IMS localization for one electron and a row of nuclei

(a) One electron has H = −∇² − Σ2Zᵢ/rᵢ in Rydberg units, with fixed charges Z = (3, 3, 1) on a line at x = (0, 12, 24). Enclose its lowest energy E₀, without the nuclei's repulsion.
(b) As in (a), with x = (0, 20, 40).
(c) As in (a), with x = (0, 32, 64).

Bounds are rounded outwards (lower ones down, upper ones up), and each ramp's cost is rounded up. Percentage gaps come from the rounded numbers as printed.

(a) Sharing the kinetic energy in proportion to the charges gives the united atom's energy. The united atom gives E₀ ≥ −(3 + 3 + 1)² = −49. To use the distances, write H = ΣJHJ − Σ|∇J|² for cut-offs J on overlapping slabs, with ΣJ² = 1. A cosine ramp of width w costs π²/(4w²) < 5/(2w²), and a slab pays for its narrower ramp. With the kinetic energy a slab's own nucleus gives at least −Z², and each other one at least −2Z over its distance from the slab.

With the ramps on [5, 8] and [13, 16], the slabs give
  around x = 0: −9 − 3/2 − 1/8 − 5/18 = −785/72 > −10.91
  around x = 12: −9 − 6/5 − 1/4 − 5/18 = −1931/180 > −10.73
  around x = 24: −1 − 6/13 − 6 − 5/18 = −1811/234 > −7.74
and E₀ is at least the least of these.

The 1s state of charge Z has ⟨1/r⟩ = 1/R − (1/R + Z)e^(−2ZR) about a point at distance R. The 1s state at x = 12 gives E₀ ≤ −9 − 1/2 + 37e^(−72)/2 − 1/6 + 37e^(−72)/6 < −9.66.

So −10.91 ≤ E₀ ≤ −9.66, a gap of 13% of the upper bound's size.

(b) The united atom gives E₀ ≥ −(3 + 3 + 1)² = −49.

With the ramps on [8, 13] and [21, 26], the slabs give
  around x = 0: −9 − 6/7 − 2/27 − 1/10 = −18959/1890 > −10.04
  around x = 20: −9 − 3/4 − 1/7 − 1/10 = −1399/140 > −10.00
  around x = 40: −1 − 2/7 − 6 − 1/10 = −517/70 > −7.39
and E₀ is at least the least of these.

The 1s state at x = 20 gives E₀ ≤ −9 − 3/10 + 183e^(−120)/10 − 1/10 + 61e^(−120)/10 < −9.39.

So −10.04 ≤ E₀ ≤ −9.39, a gap of 6.9% of the upper bound's size.

(c) The united atom gives E₀ ≥ −(3 + 3 + 1)² = −49.

With the ramps on [13, 20] and [33, 40], the slabs give
  around x = 0: −9 − 1/2 − 1/22 − 5/98 = −10345/1078 > −9.60
  around x = 32: −9 − 6/13 − 1/12 − 5/98 = −73351/7644 > −9.60
  around x = 64: −1 − 2/11 − 6 − 5/98 = −7797/1078 > −7.24
and E₀ is at least the least of these.

The 1s state at x = 32 gives E₀ ≤ −9 − 3/16 + 291e^(−192)/16 − 1/16 + 97e^(−192)/16 < −9.24.

So −9.60 ≤ E₀ ≤ −9.24, a gap of 3.9% of the upper bound's size.